Casimir bounds for a Heisenberg magnet in a field on a graph of five sites and five bonds

Site i has spin sᵢ and spin vector Sᵢ (ħ = 1). Enclose the lowest eigenvalue E₀ of
  (a) H = 4S₁·S₂ + 4S₂·S₃ + 3S₂·S₄ + 3S₂·S₅ + 3S₄·S₅ − 6Σᵢ Sᵢᶻ, with all spins 3/2
  (b) H = S₁·S₂ + S₂·S₃ + S₂·S₄ + S₂·S₅ + S₄·S₅ − (3/2)Σᵢ Sᵢᶻ, with all spins 1/2

Bounds are rounded outwards (lower ones down, upper ones up). Percentages come from the rounded numbers as printed.

(a) Giving each term its own lowest eigenvalue, E₀ ≥ −435/4. Larger blocks can do better, and the addition of angular momenta solves some of them.

If the spins of two groups of sites add up to p ≥ q, the scalar product of their spin vectors is at least −q(p + 1). Two groups of sites whose spins add up to p and q have, at total spin S, a scalar product of at least [S(S+1) − p(p+1) − q(q+1)]/2. When a block's field μ equals one of its allowed values of S, S(S+1)/2 − μS is least there. Allowing single bonds to take shares of the field, write H as the sum of the left sides in
  2(−S₁ᶻ) ≥ −3
  4(−S₃ᶻ) ≥ −6
  4[S₁·S₂ − (S₁ + S₂)ᶻ] ≥ 4[(2 − 2·(15/4))/2 − 1] = −15
  2S₂·S₃ ≥ −2·(3/2)·(5/2) = −15/2
  2[S₂·S₃ − (S₂ + S₃)ᶻ] ≥ 2[(2 − 2·(15/4))/2 − 1] = −15/2
  3S₂·S₄ ≥ −3·(3/2)·(5/2) = −45/4
  3S₂·S₅ ≥ −45/4
  3[S₄·S₅ − 2(S₄ + S₅)ᶻ] ≥ 3[(6 − 2·(15/4))/2 − 4] = −57/4
The shared terms add up: −2 − 4 = −6 for S₁ᶻ; −4 − 2 = −6 for S₃ᶻ, S₂ᶻ; 2 + 2 = 4 for S₂·S₃; −3·2 = −6 for S₄ᶻ, S₅ᶻ. So E₀ ≥ −303/4 = −75.75.

Allowing stars (a site with some of its neighbours), write H as the sum of the left sides in
  3[S₄·S₅ − 2(S₄ + S₅)ᶻ] ≥ −57/4
  (12/5)[S₂·(S₁ + S₃) − (5/2)(S₁ + S₂ + S₃)ᶻ] ≥ (12/5)[(35/4 − 15/4 − 12)/2 − 25/4] = −117/5
  (7/5)S₂·(S₄ + S₅) ≥ −(7/5)·(3/2)·4 = −42/5
  (8/5)S₂·(S₁ + S₃ + S₄ + S₅) ≥ −(8/5)·(3/2)·7 = −84/5
Here −3·2 = −6 for S₄ᶻ, S₅ᶻ; 12/5 + 8/5 = 4 for S₁·S₂, S₂·S₃; −(12/5)·(5/2) = −6 for S₂ᶻ, S₁ᶻ, S₃ᶻ; 7/5 + 8/5 = 3 for S₂·S₄, S₂·S₅. So E₀ ≥ −62.85.

Over all pairs of a group with total spin S, Σ Sᵢ·Sⱼ = [S(S+1) − Σ sᵢ(sᵢ+1)]/2. Allowing fully connected groups, write H as the sum of the left sides in
  (6/11)(−S₁ᶻ) ≥ −9/11
  (6/11)(−S₃ᶻ) ≥ −9/11
  (20/11)[S₄·S₅ − 3(S₄ + S₅)ᶻ] ≥ (20/11)[(12 − 2·(15/4))/2 − 9] = −135/11
  (24/11)[S₂·(S₁ + S₃) − (5/2)(S₁ + S₂ + S₃)ᶻ] ≥ (24/11)[(35/4 − 15/4 − 12)/2 − 25/4] = −234/11
  (20/11)S₂·(S₁ + S₃ + S₄ + S₅) ≥ −(20/11)·(3/2)·7 = −210/11
  (9/11)[S₂·S₄ + S₂·S₅ + S₄·S₅] ≥ (9/11)(3/4 − 3·(15/4))/2 = −189/44
  (4/11)[S₂·S₄ + S₂·S₅ + S₄·S₅ − (3/2)(S₂ + S₄ + S₅)ᶻ] ≥ (4/11)[(15/4 − 3·(15/4))/2 − 9/4] = −24/11
Here −6/11 − (24/11)·(5/2) = −6 for S₁ᶻ, S₃ᶻ; 20/11 + 9/11 + 4/11 = 3 for S₄·S₅, S₂·S₄, S₂·S₅; −(20/11)·3 − (4/11)·(3/2) = −6 for S₄ᶻ, S₅ᶻ; 24/11 + 20/11 = 4 for S₁·S₂, S₂·S₃; −(24/11)·(5/2) − (4/11)·(3/2) = −6 for S₂ᶻ. So E₀ ≥ −243/4 = −60.75.

For an upper bound, take the state with
  S₁ + S₃ + S₄ + S₅ (spin 6) and S₂ coupled to spin 9/2 up, with scalar product −21/2 and ⟨S₁ᶻ⟩ = ⟨S₃ᶻ⟩ = ⟨S₄ᶻ⟩ = ⟨S₅ᶻ⟩ = 63/44, ⟨S₂ᶻ⟩ = −27/22
In a group of sites at its largest spin p, Sᵢ acts as sᵢ/p times the group's spin, and an inner bond gives sᵢsⱼ. The moments follow from a rule: if spins p and q are coupled to total spin S with Sᶻ = S, the first has the mean z component [S(S+1) + p(p+1) − q(q+1)]/(2S + 2). This gives ⟨H⟩ = 4·(−21/8) + 4·(−21/8) + 3·(−21/8) + 3·(−21/8) + 3·(9/4) − 6·(9/2) = −57.

Hence −60.75 ≤ E₀ ≤ −57, a gap of 6.6% of the trial energy's depth below the spectrum's mean (at 0). Numerically (uncertified) E₀ ≈ −57.0952, so the lower bound has 97% of the slack.

(b) Term by term, E₀ ≥ −15/2.

Allowing single bonds to take shares of the field, write H as the sum of the left sides in
  (1/2)(−S₁ᶻ) ≥ −1/4
  −S₃ᶻ ≥ −1/2
  (1/2)(−S₄ᶻ) ≥ −1/4
  (1/2)(−S₅ᶻ) ≥ −1/4
  S₁·S₂ − (S₁ + S₂)ᶻ ≥ (2 − 2·(3/4))/2 − 1 = −3/4
  (1/2)S₂·S₃ ≥ −(1/2)·(1/2)·(3/2) = −3/8
  (1/2)[S₂·S₃ − (S₂ + S₃)ᶻ] ≥ (1/2)[(2 − 2·(3/4))/2 − 1] = −3/8
  S₂·S₄ ≥ −(1/2)·(3/2) = −3/4
  S₂·S₅ ≥ −3/4
  S₄·S₅ − (S₄ + S₅)ᶻ ≥ −3/4
Here −1/2 − 1 = −3/2 for S₁ᶻ, S₄ᶻ, S₅ᶻ; −1 − 1/2 = −3/2 for S₃ᶻ, S₂ᶻ; 1/2 + 1/2 = 1 for S₂·S₃. So E₀ ≥ −5.

Allowing stars, write H as the sum of the left sides in
  S₄·S₅ − (S₄ + S₅)ᶻ ≥ −3/4
  (1/3)[S₂·(S₁ + S₃) − (3/2)(S₁ + S₂ + S₃)ᶻ] ≥ (1/3)[(15/4 − 3/4 − 2)/2 − 9/4] = −7/12
  (7/12)S₂·(S₄ + S₅) ≥ −(7/12)·(1/2)·2 = −7/12
  (1/4)[S₂·(S₁ + S₃ + S₄) − 2(S₁ + S₂ + S₃ + S₄)ᶻ] ≥ (1/4)[(6 − 3/4 − 15/4)/2 − 4] = −13/16
  (1/4)[S₂·(S₁ + S₃ + S₅) − 2(S₁ + S₂ + S₃ + S₅)ᶻ] ≥ −13/16
  (1/6)S₂·(S₁ + S₃ + S₄ + S₅) ≥ −(1/6)·(1/2)·3 = −1/4
Here −1 − (1/4)·2 = −3/2 for S₄ᶻ, S₅ᶻ; 1/3 + 1/4 + 1/4 + 1/6 = 1 for S₁·S₂, S₂·S₃; −(1/3)·(3/2) − (1/4)·2 − (1/4)·2 = −3/2 for S₂ᶻ, S₁ᶻ, S₃ᶻ; 7/12 + 1/4 + 1/6 = 1 for S₂·S₄, S₂·S₅. So E₀ ≥ −91/24 ≥ −3.7917.

Allowing fully connected groups, write H as the sum of the left sides in
  (2/3)[S₄·S₅ − (S₄ + S₅)ᶻ] ≥ (2/3)[(2 − 2·(3/4))/2 − 1] = −1/2
  (1/3)[S₂·(S₁ + S₃ + S₄) − 2(S₁ + S₂ + S₃ + S₄)ᶻ] ≥ (1/3)[(6 − 3/4 − 15/4)/2 − 4] = −13/12
  (1/3)[S₂·(S₁ + S₃ + S₅) − 2(S₁ + S₂ + S₃ + S₅)ᶻ] ≥ −13/12
  (4/15)S₂·(S₁ + S₃ + S₄ + S₅) ≥ −(4/15)·(1/2)·3 = −2/5
  (1/15)[S₂·(S₁ + S₃ + S₄ + S₅) − (5/2)(S₁ + S₂ + S₃ + S₄ + S₅)ᶻ] ≥ (1/15)[(35/4 − 3/4 − 6)/2 − 25/4] = −7/20
  (1/3)[S₂·S₄ + S₂·S₅ + S₄·S₅] ≥ (1/3)(3/4 − 3·(3/4))/2 = −1/4
Here 2/3 + 1/3 = 1 for S₄·S₅; −2/3 − (1/3)·2 − (1/15)·(5/2) = −3/2 for S₄ᶻ, S₅ᶻ; 1/3 + 1/3 + 4/15 + 1/15 = 1 for S₁·S₂, S₂·S₃; 1/3 + 4/15 + 1/15 + 1/3 = 1 for S₂·S₄, S₂·S₅; −(1/3)·2 − (1/3)·2 − (1/15)·(5/2) = −3/2 for S₂ᶻ, S₁ᶻ, S₃ᶻ. So E₀ ≥ −11/3 ≥ −3.6667.

For an upper bound, take the state with
  S₁ + S₃ + S₄ + S₅ (spin 2) and S₂ coupled to spin 3/2 up, with scalar product −3/2 and ⟨S₁ᶻ⟩ = ⟨S₃ᶻ⟩ = ⟨S₄ᶻ⟩ = ⟨S₅ᶻ⟩ = 9/20, ⟨S₂ᶻ⟩ = −3/10
This gives ⟨H⟩ = −3/8 − 3/8 − 3/8 − 3/8 + 1/4 − (3/2)·(3/2) = −7/2 = −3.5.

Hence −3.6667 ≤ E₀ ≤ −3.5, a gap of 4.8% of the trial energy's depth below the spectrum's mean (at 0). Numerically E₀ ≈ −3.5000, so the lower bound has all of the slack.